Ground-state bootstrap of a circuit of four Josephson junctions on three islands

Superconducting islands 1, 2 and 3 and the ground, 0, are joined by the junctions 1–2, 1–3, 2–3 (flux phase π/2) and 3–0. A junction of the default area, 1, has capacitance C and Josephson energy 3, in units of e²/2C. A further capacitance C joins 2–0. H = 4nᵀc⁻¹n + V, where c is the capacitance matrix in units of C, nⱼ = −i ∂/∂φⱼ counts Cooper pairs, with no cut-off, and
  V = −3 cos φ₃ − 3 cos(φ₁ − φ₃) − 3 cos(φ₁ − φ₂) + 3 sin(φ₂ − φ₃).
Bound the ground energy E₀ on both sides.

Bounds, including derived ones, are rounded outwards (lower ones down, upper ones up). Gaps and growth factors come from the printed numbers.

Here c = [2, −1, −1; −1, 3, −1; −1, −1, 3], so the charging energy is 4n₁² + 4n₁n₂ + 4n₁n₃ + 2.5n₂² + 3n₂n₃ + 2.5n₃². For an angle θ, write i[H, θ] = 2κm with [θ, m] = i, and V′ = i[m, V]. The stationarity of m sin tθ is the recursion 2κt⟨m cos tθ m⟩ = ⟨V′ sin tθ⟩ − ½κt³⟨cos tθ⟩. For instance, at t = 1:
  θ = φ₁ − φ₃: κ = 2.5, m = 0.8n₁ + 0.2n₂ − 0.2n₃, V′ = −0.6 sin φ₃ + 3 sin(φ₁ − φ₃) + 1.8 sin(φ₁ − φ₂) + 1.2 cos(φ₂ − φ₃)
    ⟨m cos θ m⟩ = 0.3 + 0.06⟨cos φ₁⟩ − 0.25⟨cos(φ₁ − φ₃)⟩ + 0.12⟨sin(φ₁ − φ₂)⟩ + 0.18⟨cos(φ₂ − φ₃)⟩ − 0.06⟨cos(φ₁ − 2φ₃)⟩ − 0.3⟨cos(2φ₁ − 2φ₃)⟩ − 0.18⟨cos(2φ₁ − φ₂ − φ₃)⟩ + 0.12⟨sin(φ₁ + φ₂ − 2φ₃)⟩
  θ = φ₁ − φ₂: κ = 2.5, m = 0.8n₁ − 0.2n₂ + 0.2n₃, V′ = 0.6 sin φ₃ + 1.8 sin(φ₁ − φ₃) + 3 sin(φ₁ − φ₂) − 1.2 cos(φ₂ − φ₃)
    ⟨m cos θ m⟩ = 0.3 − 0.12⟨sin(φ₁ − φ₃)⟩ − 0.25⟨cos(φ₁ − φ₂)⟩ + 0.18⟨cos(φ₂ − φ₃)⟩ − 0.06⟨cos(φ₁ − φ₂ + φ₃)⟩ + 0.06⟨cos(φ₁ − φ₂ − φ₃)⟩ − 0.18⟨cos(2φ₁ − φ₂ − φ₃)⟩ − 0.3⟨cos(2φ₁ − 2φ₂)⟩ − 0.12⟨sin(φ₁ − 2φ₂ + φ₃)⟩

For a real periodic F, H is the local energy ε = (H exp F)/exp F plus a positive form in the operators ∂ⱼ − ∂ⱼF. Take
  F = 0.5 cos φ₃ + 0.5 cos(φ₁ − φ₃) + 0.5 cos(φ₁ − φ₂) − 0.6 sin(φ₂ − φ₃)
  ∂₁F = −0.5 sin(φ₁ − φ₃) − 0.5 sin(φ₁ − φ₂)
  ∂₂F = 0.5 sin(φ₁ − φ₂) − 0.6 cos(φ₂ − φ₃)
  ∂₃F = −0.5 sin φ₃ + 0.5 sin(φ₁ − φ₃) + 0.6 cos(φ₂ − φ₃)
  ε = −1.2975 − 0.125 cos φ₁ + 0.3 sin φ₂ − 1.75 cos φ₃ − 1.75 cos(φ₁ − φ₃) + 0.3 sin(φ₁ − φ₃) − 1.75 cos(φ₁ − φ₂) − 0.3 sin(φ₁ − φ₂) − 0.375 cos(φ₂ − φ₃) + 1.8 sin(φ₂ − φ₃) + 0.3125 cos 2φ₃ + 0.125 cos(φ₁ − 2φ₃) + 0.125 cos(φ₁ − φ₂ + φ₃) − 0.125 cos(φ₁ − φ₂ − φ₃) − 0.3 sin(φ₂ − 2φ₃) + 0.3125 cos(2φ₁ − 2φ₃) + 0.375 cos(2φ₁ − φ₂ − φ₃) + 0.3125 cos(2φ₁ − 2φ₂) − 0.3 sin(φ₁ + φ₂ − 2φ₃) + 0.3 sin(φ₁ − 2φ₂ + φ₃) − 0.36 cos(2φ₂ − 2φ₃)
A sum of squares proves ε ≥ −6.6, so E₀ ≥ −6.6.

At level L, an operator O combines products of up to L of V's exponentials, and of up to L − 1 with one nⱼ. Every state has ⟨O†O⟩ ≥ 0, and the ground state is stationary and has ⟨O†[H, O]⟩ ≥ 0 too. The least and greatest ⟨H⟩ that they allow bound E₀, by exactly checked semidefinite duals. The gap is from the lower bound to the best trial energy, relative to the energy gained from V, −E₀ ≈ 5.21.

L | operators | lower, from ⟨O†O⟩ alone | lower | upper | gap | seconds
1 | 12 | −5.88 | −5.72 | none | 0.098 | 0.08
2 | 62 | −5.272 | −5.228 | −3.31 | 0.0031 | 36

Trial states give E₀ ≤ −3.08 (a product state) and E₀ ≤ −5.212 (all |nⱼ| ≤ 9). With constraints left out at level 2:

restriction | lower | distance from the best trial energy grows by
⟨O†[H, O]⟩ ≥ 0 only at level 1, stationarity kept | −5.268 | ×3.5
no new operator uses φ₁ − φ₃ | −5.247 | ×2.2
no new operator uses φ₂ − φ₃ | −5.255 | ×2.7

The constraints bound other means too. The last two columns are uncertified.

mean of | certified at level 2, with ⟨H⟩ ≤ the trial energy | an optimum of ⟨O†O⟩ ≥ 0 at level 1 | product state
cos(φ₁ − φ₂) | [0.606, 0.624] | 0.62 | 0.34
cos(φ₁ − φ₃) | [0.606, 0.624] | 0.62 | 0.40
sin(φ₂ − φ₃) | [−0.661, −0.645] | −0.66 | −0.48
cos φ₃ | [0.650, 0.692] | 0.69 | 0.78

With a flux phase of 0 on junction 2–3 instead, level 2 and a trial state put E₀ in [−6.101, −6.085], lower by at least 0.857. With a flux phase of π on junction 2–3 instead, level 2 and a trial state put E₀ in [−3.426, −3.414], higher by at least 1.78. Second-order perturbation theory gives −7.65, which is provably too low. The harmonic approximation min V + ½Σω, with min V ≈ −10.794 and ω ≈ 2.91, 4.56, 4.71, gives −4.704, which is provably too high.